Classical Heisenberg spins on the bcc lattice, with J₁, J₂ and J₄

The infinite bcc lattice consists of the integer points (x, y, z) with all three coordinates even or all odd, with metric R² = x² + y² + z². Each site has a classical unit vector S in three dimensions, and H = Σ J Sᵢ·Sⱼ, counting each pair once, with couplings labelled by symmetry class.

class | R² | example | pairs per site
1 | 3 | (0,0,0) to (1,1,1) | 4
2 | 4 | (0,0,0) to (2,0,0) | 3
4 | 11 | (0,0,0) to (3,1,1) | 12

Bound the ground-state energy per site, E₀, for (J₁, J₂, J₄) = (20, 15, −3), (−20, 13, 11), (−3, 1, 1) and (−5, 1, −2).

Decimal bounds are rounded outwards (lower ones down, upper ones up). Gaps come from the printed bounds.

The Luttinger–Tisza method relaxes |S| = 1 on every site to ⟨|S|²⟩ = 1 on average. The energy is then a quadratic form in Fourier modes, so E₀ ≥ min λ(k), where λ is Λ = ½ Σ J e^(ik·r), summed over the separations r. Here k·r = ux + vy + wz.
Λ = 4J₁ cos u cos v cos w + J₂(cos 2u + cos 2v + cos 2w) + 4J₄(cos 3u cos v cos w + cos u cos 3v cos w + cos u cos v cos 3w)

Symmetric points of the zone give:
k₁ = (0°, 0°, 0°): 4J₁ + 3J₂ + 12J₄
k₂ = (180°, 0°, 0°): 3J₂ − 4J₁ − 12J₄
k₃ = (90°, 90°, 0°): −J₂
k₄ = (90°, 90°, 90°): −3J₂

For (20, 15, −3), in terms of each class's mean C = ⟨Sᵢ·Sⱼ⟩, the energy per site is E = 80C₁ + 45C₂ − 36C₄ ≥ −161. A squared sum of the spins a, b, c, … of a cluster is never negative, and averaging it over the cluster's symmetry images constrains these means. Brackets give the classes of its pairs. Elaborate squares can do better than simple ones, but are listed only where they match the best bound from λ.
On the tetrahedron a (0,0,0), b (2,0,0), c (1,−1,1), d (1,1,1) [ac, ad, bc, bd in class 1; ab, cd in 2], ⟨|a + b + c + d|²⟩ = 4 + 8C₁ + 4C₂, so L₁ = 1 + 2C₁ + C₂ ≥ 0.
On the octahedron a (1,1,−1), b (0,0,0), c (2,0,0), d (0,2,0), e (2,2,0), f (1,1,1) [ab, ac, ad, ae, bf, cf, df, ef in 1; af, bc, bd, ce, de in 2; be, cd in a further class 3, with R² = 8], ⟨|a + b + c + d + e + f|²⟩ = 6 + 16C₁ + 10C₂ + 4C₃, so 3 + 8C₁ + 5C₂ + 2C₃ ≥ 0. On a (2,0,0), b (0,2,0), c (−1,−1,1), d (1,1,1), e (2,0,2), f (0,2,2) [ad, bd, de, df in 1; ae, bf in 2; ab, cd, ef in 3; ac, bc, ce, cf in 4; af, be in a further class 5, with R² = 12], ⟨|a + b − c + d + e + f|²⟩ = 6 + 8C₁ + 4C₂ − 8C₄ + 2C₃ + 4C₅, so 3 + 4C₁ + 2C₂ − 4C₄ + C₃ + 2C₅ ≥ 0. On a (1,1,−1), b (2,0,0), c (2,2,0), d (−1,1,1), e (0,0,2), f (0,2,2) [ab, ac, de, df in 1; bc, ef in 2; ad, be, cf in 3; ae, af, bd, cd in 4; bf, ce in 5], ⟨|a + b + c − d − e − f|²⟩ = 6 + 8C₁ + 4C₂ − 8C₄ − 6C₃ − 4C₅, so 3 + 4C₁ + 2C₂ − 4C₄ − 3C₃ − 2C₅ ≥ 0. Adding these three cancels C₃ and C₅ and leaves L₂ = 9 + 16C₁ + 9C₂ − 8C₄ ≥ 0. So E + 45 = 4L₁ + (9/2)L₂ + (1/2)(1 + C₂) ≥ 0.
In floating point, λ = 89, 1, −15, −45 at the symmetric points. The least found is −45, at k₄.
Coplanar spins at azimuth k·r on the site at r, with k = (90°, 90°, 90°), all at polar angle 90° (as whenever none is given), have C = (0, −1, 0) and E = −45. So E₀ = −45. Relative to the size of the upper bound, the gaps were 258% (bonds) and 0 (squares). The lower bound used only ⟨|S|²⟩ = 1, so it holds for every mode. The uniform mode has eigenvalue 89, so at magnetization M, E ≥ −45 + 134M², and a field h ≥ 268, which adds −hM, saturates the spins.

For (−20, 13, 11), E = −80C₁ + 39C₂ + 132C₄ ≥ −251.
On the tetrahedron a (0,0,0), b (0,2,0), c (1,1,1), d (3,1,1) [ac, bc in 1; ab, cd in 2; ad, bd in 4], ⟨|a + b − c + d|²⟩ = 4 − 4C₁ + 4C₄, so L₃ = 1 − C₁ + C₄ ≥ 0.
On the sites of L₁, ⟨|c + d − a − b|²⟩ = 4 − 8C₁ + 4C₂, so L₄ = 1 − 2C₁ + C₂ ≥ 0.
On the tetrahedron a (3,1,−1), b (0,0,0), c (0,2,0), d (3,1,1) [ad, bc in 2; ab, ac, bd, cd in 4], ⟨|a + b + c + d|²⟩ = 4 + 4C₂ + 8C₄, so L₅ = 1 + C₂ + 2C₄ ≥ 0. So E + 106 = 67L₃ + (13/2)L₄ + (65/2)L₅ ≥ 0.
Here λ = 91, −13, −13, −39 at the symmetric points. A numerical search suggests the line k = (q, q, q). Along it, with t = cos q, λ = 528t⁵ − 476t³ + 78t² − 39, which is least at t = 0.6731. The least found is −75.8695, at k = (47.7°, 47.7°, 47.7°). A grid of N steps along each reciprocal period misses at most B(2π/N)²/8, where B sums bounds on Λ's second derivatives in those phases. With B = 924, the grids N = 8, 64, 8192 (refined only where needed, in interval arithmetic) have the least λ = −74.9533, −75.6564, −75.8695, and so prove E₀ ≥ −146.2, −76.77, −75.8696, in 0.2 s.
Coplanar spins with k = (47.7°, 47.7°, 47.7°) have C = (0.304838, −0.094108, −0.362214) and E ≤ −75.8695. So −75.8696 ≤ E₀ ≤ −75.8695. The gaps were 231% (bonds), 40% (squares) and 0.00013% (Luttinger–Tisza, all from the grid and rounding).

For (−3, 1, 1), E = −12C₁ + 3C₂ + 12C₄ ≥ −27. Better, E + 12 = 9L₃ + (3/2)L₄ + (3/2)L₅ ≥ 0.
Here λ = 3, 3, −1, −3 at the symmetric points. A numerical search suggests the line k = (q, q, q). Along it, with t = cos q, λ = 48t⁵ − 48t³ + 6t² − 3, which is least at t = 0.7290. The least found is −8.5248, at k = (43.2°, 43.2°, 43.2°). With B = 90, the grids N = 8, 64, 8192 have the least λ = −8.4853, −8.5121, −8.52476, and so prove E₀ ≥ −15.5, −8.621, −8.5248, in 0.2 s.
Coplanar spins with k = (43.2°, 43.2°, 43.2°) have C = (0.38737, 0.06279, −0.33872) and E ≤ −8.5247. So −8.5248 ≤ E₀ ≤ −8.5247. The gaps were 217% (bonds), 41% (squares) and 0.0012% (Luttinger–Tisza, all from the grid and rounding).

For (−5, 1, −2), E = −20C₁ + 3C₂ − 24C₄ ≥ −47. Better, E + 41 = 3L₄ + 14(1 − C₁) + 24(1 − C₄) ≥ 0.
Here λ = −41, 47, −1, −3 at the symmetric points. The least found is −41, at k₁.
Collinear spins with k = (0°, 0°, 0°) have C = (1, 1, 1) and E = −41. So E₀ = −41. The gaps were 15% (bonds) and 0 (squares).